The spinless Salpeter equation for a particle of mass 1 in an inverse square root

In the continuum in three dimensions (ħ = c = 1), H = √(p² + 1) + V(r), with V = −0.8/√r. Bound the lowest level E for ℓ = 0, 1 and 2. Gaps are relative to the binding energy below 1.

Bounds are rounded outwards (lower ones down, upper ones up). Gaps and other percentages come from the printed numbers.

Two local substitutes for the root give lower bounds. One is Herbst's inequality, which in the sector ℓ is |p| ≥ C/r with C = 2Γ(ℓ/2 + 1)²/Γ(ℓ/2 + ½)². It's applied after √(p² + 1) ≥ s|p| + √(1 − s²) for any s in [0, 1]. The other uses that the square root is operator monotone: for any φ(r), 1 + p² ≥ M = 1 + φ′ + (2ℓ + 2)φ/r − φ², so H ≥ V + √M if M ≥ 0. From above, the root lies below each tangent (1 + p² + μ²)/(2μ), which gives a Schrödinger operator, and Ritz's method can take it exactly in momentum space. All bounds are proved in interval arithmetic. Brackets show the gap to the best bound on the other side.

For ℓ = 0, where the binding energy is about 0.433 (uncertified):
- With C = 2/π and s = 0.59, V + 0.59C/r ≥ −0.426, with its minimum at r ≈ 0.88, and the mass adds about 0.8074, so E ≥ 0.381 (43%).
- φ = 0.6 gives M = 1.2/r + 0.64 and E ≥ 0.546 (4.8%), tightest at r ≈ 1.6.
- φ = 0.725 − 0.522/(2 + r) gives M = 1.45/r + 0.474375 − 1.044/(r(2 + r)) + 0.7569/(2 + r) + 0.249516/(2 + r)² and E ≥ 0.5624 (1.0%), tightest at r ≈ 0.93 and 3.6.
- The best φ solves a Klein–Gordon problem: a validated node count shows 1 + p² ≥ max(0.5636 − V, 0)², so E ≥ 0.5636 (0.75%).
- The nonrelativistic tangent μ = 1 adds 1 to the level of p²/2 + V, at most −0.40986, so E ≤ 0.5902 (6.1%).
- The tangent μ = 1.15 adds about 1.00978 to the level of p²/2.3 + V, at most −0.42941, so E ≤ 0.5804 (3.9%).
- The radial function e^(−0.65r) has ⟨V⟩ ≈ −0.60627 and ⟨p²⟩ = 0.4225, so Jensen's inequality would put its kinetic term below 1.19269. Its momentum density, ∝ p²/(p² + 0.4225)⁴, gives about 1.17320, so E ≤ 0.5670 (0.79%).
- Polynomials of 4, 6 and 8 terms times e^(−1.2r) give E ≤ 0.567136, 0.566853 and 0.566844 (0.9 s).
So 0.5636 ≤ E ≤ 0.566844, a gap of 0.75%. The last Ritz step gained 0.28% of that.

For ℓ = 1, where the binding energy is about 0.276 (uncertified):
- With C = π/2 and s = 0.46, V + 0.46C/r ≥ −0.2215, with its minimum at r ≈ 3.3, and the mass adds about 0.8879, so E ≥ 0.666 (21%).
- φ = 0.46 gives M = 1.84/r + 0.7884 and E ≥ 0.7170 (2.7%), tightest at r ≈ 4.4.
- φ = 0.594 − 1.371/(5 + r) gives M = 2.376/r + 0.647164 − 5.484/(r(5 + r)) + 1.628748/(5 + r) − 0.508641/(5 + r)² and E ≥ 0.72397 (0.20%), tightest at r ≈ 3.1 and 8.7.
- The best φ gives E ≥ 0.72428 (0.088%).
- The nonrelativistic tangent μ = 1 adds 1 to the level of p²/2 + V, at most −0.268177, so E ≤ 0.73183 (2.7%).
- The tangent μ = 1.096 adds about 1.004204 to the level of p²/2.192 + V, at most −0.276498, so E ≤ 0.72771 (1.2%).
- The radial function r e^(−0.47r) has ⟨V⟩ = −7√94 √π/320 ≈ −0.375913 and ⟨p²⟩ = 0.2209, so Jensen's inequality would put its kinetic term below 1.104944. Its momentum density, ∝ p⁴/(p² + 0.2209)⁶, gives about 1.100620, so E ≤ 0.72471 (0.16%).
- Polynomials of 4, 6 and 8 terms times r e^(−0.8r) give E ≤ 0.7245887, 0.7245222 and 0.7245218 (1 s).
So 0.72428 ≤ E ≤ 0.7245218, a gap of 0.088%. The last Ritz step gained 0.17% of that.

For ℓ = 2, where the binding energy is about 0.211 (uncertified):
- With C = 8/π and s = 0.39, V + 0.39C/r ≥ −0.1612, with its minimum at r ≈ 6.2, and the mass adds about 0.9208, so E ≥ 0.759 (14%).
- φ = 0.4 gives M = 2.4/r + 0.84 and E ≥ 0.7848 (2.0%), tightest at r ≈ 7.9.
- φ = 0.494 − 1.36/(5 + r) gives M = 2.964/r + 0.755964 − 8.16/(r(5 + r)) + 1.34368/(5 + r) − 0.4896/(5 + r)² and E ≥ 0.78880 (0.097%), tightest at r ≈ 9.0.
- The best φ gives E ≥ 0.788958 (0.022%).
- The nonrelativistic tangent μ = 1 adds 1 to the level of p²/2 + V, at most −0.2072598, so E ≤ 0.792741 (1.8%).
- The tangent μ = 1.073 adds about 1.00248322 to the level of p²/2.146 + V, at most −0.21218520, so E ≤ 0.790299 (0.64%).
- The radial function r² e^(−0.4r) has ⟨V⟩ = −231√5 √π/3200 ≈ −0.2861027 and ⟨p²⟩ = 0.16, so Jensen's inequality would put its kinetic term below 1.0770330. Its momentum density, ∝ p⁶/(p² + 0.16)⁸, gives about 1.0753008, so E ≤ 0.789199 (0.11%).
- Polynomials of 4, 6 and 8 terms times r² e^(−0.6r) give E ≤ 0.78900977, 0.78900456 and 0.78900455 (1 s).
So 0.788958 ≤ E ≤ 0.78900455, a gap of 0.022%. The last Ritz step gained under 0.1% of that.

The step from ℓ = 0 to ℓ = 1 is therefore between 0.1574 and 0.1610.